Weighted clusters for the spin-1 XXZ model with single-ion anisotropy on a bond-depleted triangular lattice, J = (1, 0.2, 1), Δ = 2, D = −1

Spins 1 sit on an infinite triangular lattice with 2/7 of its bonds removed. Its 2D cell has seven sites (A, B1 to B6), and B3(−1,1) is B3 shifted by (−1,1) cells. Each cell's 15 bonds form three symmetry classes:
class 1, J₁ = 1: B1–B5, B1–B6, B2–B3, B2–B4, B3–B4, B5–B6 (making triangles)
class 2, J₂ = 0.2: A–B1, A–B2, A–B3(−1,1), A–B4(−1,0), A–B5(0,1), A–B6(−1,1) (making six-arm stars)
class 3, J₃ = 1: B1–B3(−1,0), B2–B6, B4–B5(0,1) (making dimers)
H = Σ J (SˣᵢSˣⱼ + SʸᵢSʸⱼ + Δ SᶻᵢSᶻⱼ) + D Σ (Sᶻᵢ)² counts each bond once, with Δ = 2, D = −1 and ħ = 1. Bound the ground-state energy per site, e.

Bounds are rounded outwards (lower ones down, upper ones up), and the levels in the term-by-term sum down. Unless stated otherwise, gaps and percentages come from the printed numbers.

Let t₁, t₂, t₃ be the means of ⟨SˣSˣ + SʸSʸ⟩ over each class, z₁, z₂, z₃ those of ⟨SᶻSᶻ⟩ over each class and q(A), q(B) those of ⟨(Sᶻ)²⟩ over each letter's sites. Then e = (6/7)t₁ + (6/35)t₂ + (3/7)t₃ + (12/7)z₁ + (12/35)z₂ + (6/7)z₃ − (1/7)q(A) − (6/7)q(B). One bond splits by its total Sᶻ, with levels −1 ± √3, −2, −1, 1, 2 in classes 1 and 3; −0.2 ± √0.12, −0.4, −0.2, 0.2, 0.4 in class 2. (Sᶻ)² is 0 or 1. Term by term, e ≥ −(9/7) × 2.7321 − (6/7) × 0.5465 − 1 > −4.9812.

Any state bounds e from above. These repeat a unit along the given cell vectors, perhaps with commuting or disjoint gates on top, so that interval arithmetic can evaluate them on the infinite lattice.
optimized unit | repeated by | e ≤
14 unentangled spins | (1,0) (1,−2) | −2.6571
two 10-site and one 1-site cluster | (1,1) (1,−2) | −2.7834
two 10-site and one 1-site cluster joined by seven 3-site gates | (1,1) (1,−2) | −2.8236

For Anderson's cluster bound, spread one cell's total couplings, 6 for t₁, 1.2 for t₂, 3 for t₃, 12 for z₁, 2.4 for z₂, 6 for z₃, −1 for q(A) and −6 for q(B), over the matching terms in a cluster, to make an operator W. Averaged over its symmetry copies, ⟨W⟩ = 7e in the ground state, so e ≥ λ/7 for its lowest eigenvalue λ. The weights can be tuned, and other terms added with weights that cancel over equivalent places, since neither changes that average. These are five of 38 clusters tried with tuned weights, each the best trade-off of bound and simplicity in its size range, except III, picked as a weaker contrast:
I, B1 with three of its four neighbours and one further site: B1, B5, B6, A, B2
II, B1 with its four neighbours and one further site: B1, B5, B6, A, B3(−1,0), B2
III, a class-3 bond with four of its six neighbours: B1, B3(−1,0), A, A(0,−1), B6, B2(−1,0)
IV, B1 with its four neighbours and two further sites: B1, B5, B6, A, B3(−1,0), B2, A(0,−1)
V, a class-1 triangle with its six neighbours: B1, B5, B6, B2, B3(−1,0), B4(0,−1), A, A(0,−1), A(1,−1)

The table has certified lower bounds on e, with the number of free weights in brackets. The gap is from a row's best bound to the best trial state's energy, relative to 2.1569, that state's depth below the infinite-temperature energy −2/3.
cluster | sites | bonds by class | equal weights | tuned weights | added pair terms | added three-site terms | gap | seconds
I | 5 | 3+2+1 | −3.0397 | −2.9310 (9) | −2.9237 (12) | −2.9186 (16) | 4.4% | 0.4
II | 6 | 3+2+2 | −2.9605 | −2.8937 (12) | −2.8826 (25) | −2.8750 (57) | 2.4% | 2
III | 6 | 2+2+1 | −4.1409 | −4.1228 (1) | −4.1195 (4) | none free | 60% | 0.5
IV | 7 | 3+4+2 | −2.9680 | −2.8857 (17) | −2.8697 (38) | −2.8610 (119) | 1.7% | 44
V | 9 | 3+6+3 | −2.8821 | −2.8650 (3) | −2.8553 (7) | not run | 1.5% | 28
On V, tuned weights close 29% of the gap from −2.8821 and added pair terms 17%. The 5 sites of I beat the 6 of III by 1.2009.

Number the sites of V from 1 to 9. Each row's terms share its weight evenly.
for | terms | equal weight | mean in a ground state of that W | tuned weight
t₁ | 1–2, 1–3, 2–3 | 6 | −0.241 | 6
t₂ | 1–7, 2–8, 3–9 | 0.6 | −0.103 | 1
t₂ | 4–7, 5–8, 6–9 | 0.6 | −0.127 | 0.2
t₃ | 1–5, 2–6, 3–4 | 3 | −0.529 | 3
z₁ | 1–2, 1–3, 2–3 | 12 | −0.313 | 12
z₂ | 1–7, 2–8, 3–9 | 1.2 | −0.587 | 1.2
z₂ | 4–7, 5–8, 6–9 | 1.2 | −0.645 | 1.2
z₃ | 1–5, 2–6, 3–4 | 6 | −0.882 | 6
q(A) | 7, 8, 9 | −1 | 0.991 | −1
q(B) | 1, 2, 3 | −3 | 0.900 | −9.9
q(B) | 4, 5, 6 | −3 | 0.929 | 3.9
Equal weights let q(B) be 0.900 on site 1 but 0.929 on the equivalent site 4. Tuning gives these two terms the weights −3.3 and 1.3, and both means become 0.907 in a mixture of the tuned W's lowest states. For total Sᶻ = 0, 1, 2, 3, 4, W's lowest levels are −19.8416, −20.0547, −19.1531, −18.7985, −17.8005, and no other sector goes below the least of them. With these rounded weights, interval Cholesky factorization proves W ≥ −20.0547, so e ≥ −2.8650.

That optimum still tells apart operators that the lattice makes equivalent. Added terms equalize the sets (a) and (b) in turn, each the best of up to four tried, using two of the four further free weights.
set | added terms | mean just before its turn | weight
(a) | Sᶻ₃Sᶻ₇, Sᶻ₁Sᶻ₈, Sᶻ₂Sᶻ₉ | 0.584 | −2.7
(a) | Sᶻ₅Sᶻ₇, Sᶻ₆Sᶻ₈, Sᶻ₄Sᶻ₉ | 0.626 | 2.7
(b) | SˣSˣ + SʸSʸ on 1–8, 2–9, 3–7 | 0.049 | −0.5
(b) | SˣSˣ + SʸSʸ on 4–9, 5–7, 6–8 | 0.092 | 0.5
The eleven earlier weights are now 6, 1.1, 0.1, 3, 12, 3.9, −1.5, 6, −1, −7.1, 1.1. With this rounding, W ≥ −19.9870, so e ≥ −2.8553, a gain of 0.0097. With unrounded weights, the two steps bring 83% and 17% of the gain.

So −2.8553 ≤ e ≤ −2.8236, which is 0.1665 to 0.1982 below the unentangled state's −2.6571.
uncertified mean | optimum of cluster V | best trial state | difference × coefficient in e
t₁ | −0.1910 | −0.1477 | 0.0371
t₂ | −0.1106 | −0.0282 | 0.0141
t₃ | −0.5468 | −0.4571 | 0.0384
z₁ | −0.3187 | −0.3178 | 0.0015
z₂ | −0.6098 | −0.6398 | −0.0103
z₃ | −0.8845 | −0.9176 | −0.0284
q(A) | 0.9914 | 0.9967 | −0.0008
q(B) | 0.9135 | 0.9371 | −0.0202
The last column adds up to 0.0314, which differs from cluster V's gap of 0.0317 owing to rounding.

Retuning cluster IV, without added terms, at other values of D gives these bounds, beside some of its uncertified means:
D | e ≥ | q(A) | q(B)
−1.75 | −3.5841 | 0.99 | 0.94
−1.5 | −3.3486 | 0.99 | 0.93
−1.25 | −3.1156 | 0.99 | 0.92
−0.75 | −2.6598 | 0.98 | 0.88
−0.5 | −2.4389 | 0.96 | 0.86
0 | −2.0180 | 0.87 | 0.80
Used as a trial state at another D, the original ground state has energy e + ((1/7)q(A) + (6/7)q(B))(D + 1), which can't be below that row's bound. Since e ≤ −2.8236, D = 0 gives (1/7)q(A) + (6/7)q(B) ≥ (−2.0180 + 2.8236)/1 ≥ 0.805.